The low levels of an electron and 5 charges in a centred flattened tetrahedron

Centre 1 (charge 6) is at (0,0,0); centres 2,3 (charge −0.25) are at height z = 0.84, 2.88 from the z axis, at azimuths 0° and 180°; centres 4,5 (charge −0.25) are at height z = −0.84, 2.88 from the z axis, at azimuths 90° and 270°. They are held fixed. An electron in ℝ³, at distances r₁, …, r₅ from them, has H = −½Δ − 6/r₁ + 0.25/r₂ + 0.25/r₃ + 0.25/r₄ + 0.25/r₅ in atomic units. Which levels lie below −1.125, and in what order?

Bounds are rounded outwards (lower ones down, upper ones up). Gaps come from the printed bounds.

The point group D₂d makes the sites within {2–5} equivalent. Its 5 symmetry sectors are named here by a function that belongs to each, about the centroid, (s) being the invariant one; (x,y) is 2-fold. The second level of (s) is called 2(s). One s orbital on each of the 5 sites spans 2×(s), (x,y) and (z), and the 15 p orbitals span 2×(s), 4×(x,y), 3×(z), (xy) and (xyz).

Charge 6 alone has shells at −18, −9/2 and −2, and the others add 0.333 at its site. First-order perturbation theory within each shell is uncertified, and its states, described in brackets, needn't resemble the true ones. Matched to each sector's levels by rank, it puts 1(s) (1s) near −17.67, 1(z) (2p) near −4.171, 2(s) (2s) near −4.167, 1(x,y) (2p) near −4.164, 3(s) (mostly 3d) near −1.699, 2(z) (mostly 3p) near −1.699, 2(x,y) (mostly 3d) near −1.683, 1(xy) (3d) near −1.666, 4(s) (mostly 3s) near −1.654, 3(x,y) (mostly 3p) near −1.653 and 3(z) (mostly 3d) near −1.641.

By Birman–Schwinger, the levels below −(1.5)²/2 are as many as the eigenvalues above 1.5 of Σ ZᵢPᵢₙ/n, where Zᵢ is site i's charge and Pᵢₙ projects on its shell n of Sturmians (hydrogen orbitals with exponent 1.5) in the inner product of −½Δ + 1.125. Past shell N, 0 ≤ 1/n ≤ 1/(N+1). The count is largest with 1/(N+1) for the charge 6 and 0 for the negative ones, and smallest the other way round. The larger count is finite once 6/(N+1) < 1.5, from N = 4 on. Interval arithmetic gives these numbers of levels in each sector, and of states in all:
N | (s) | (x,y) | (z) | (xy) | others | states | time
2 | ≥2 | ≥1 | ≥1 | ≥0 | ≥0 | ≥5 | 20 ms
3 | ≥4 | ≥3 | ≥3 | ≥1 | ≥0 | ≥14 | 20 ms
4 | 4 | 3 | 3 | 1 | 0 | 14 | 50 ms
So exactly 14 states, not counting spin, lie below −1.125.

Moving the exponent from 1.5 until a count changes encloses each level E.
level | N=4 (0.3 s) | N=8 (1.0 s) | N=11 (5.0 s) | functions | last gap/(−E)
1(s) | [−18.1, −16.8] | [−18.00, −17.33] | [−17.91, −17.48] | 368 | 2%
2(s) | [−4.44, −3.89] | [−4.23, −4.05] | [−4.22, −4.09] | 368 | 3%
3(s) | [−1.94, −1.59] | [−1.745, −1.674] | [−1.717, −1.685] | 368 | 2%
4(s) | [−1.83, −1.52] | [−1.693, −1.607] | [−1.675, −1.625] | 368 | 3%
1(x,y) | [−4.48, −3.90] | [−4.31, −4.10] | [−4.227, −4.139] | 631 | 2%
2(x,y) | [−1.92, −1.58] | [−1.740, −1.666] | [−1.712, −1.676] | 631 | 2%
3(x,y) | [−1.82, −1.51] | [−1.72, −1.61] | [−1.688, −1.633] | 631 | 3%
1(z) | [−4.49, −3.91] | [−4.31, −4.11] | [−4.234, −4.146] | 365 | 2%
2(z) | [−1.88, −1.56] | [−1.77, −1.65] | [−1.741, −1.678] | 365 | 4%
3(z) | [−1.86, −1.53] | [−1.703, −1.624] | [−1.664, −1.636] | 365 | 2%
1(xy) | [−1.88, −1.56] | [−1.723, −1.651] | [−1.686, −1.661] | 269 | 2%
Of 43 pairs of levels in different sectors, these columns order 22, 22 and 26. N = 11 proves 1(s) < (1(z), 1(x,y), 2(s), not fully ordered) < (2(z), 3(s), 2(x,y), 3(x,y), 1(xy), 4(s), 3(z), not fully ordered).

The counts are also what Lehmann's method needs. If (H−λ)(H+1.125) is negative on the span of m independent trial functions of a sector, the top m of its counted levels lie above λ. With Ritz's upper bounds, even-tempered s, p, d and f Gaussians of that symmetry give
1(s) in [−17.66744, −17.66663], 2(s) in [−4.16743, −4.16665], 3(s) in [−1.7016, −1.6996] and 4(s) in [−1.6589, −1.6565] (154 functions, 14 s);
1(x,y) in [−4.16467, −4.16428], 2(x,y) in [−1.6849, −1.6831] and 3(x,y) in [−1.6567, −1.6550] (184 functions, 33 s);
1(z) in [−4.17175, −4.17135], 2(z) in [−1.7012, −1.6995] and 3(z) in [−1.6448, −1.6430] (135 functions, 11 s);
1(xy) in [−1.6683, −1.6661] (54 functions, 4.6 s).
Taking the better of each pair of bounds, 1(s) < 1(z) < 2(s) < 1(x,y) < (3(s), 2(z), overlapping) < 2(x,y) < 1(xy) < (4(s), 3(x,y), overlapping) < 3(z).

The first excitation, to 1(z), costs between 13.4 and 13.5. Among the pairs of levels in different sectors that the first-order estimate orders, these bounds confirm 41 and reverse none.

With all lengths times 1.5, N = 11 gives 1(s) in [−18.0, −17.5], 1(z) in [−4.40, −4.22], 2(s) in [−4.32, −4.18], 1(x,y) in [−4.40, −4.22], 3(s) in [−1.829, −1.770], 2(z) in [−1.832, −1.759], 2(x,y) in [−1.827, −1.767], 1(xy) in [−1.822, −1.762], 4(s) in [−1.799, −1.729], 3(x,y) in [−1.818, −1.734] and 3(z) in [−1.819, −1.747]. These enclosures don't show that any pair changes order.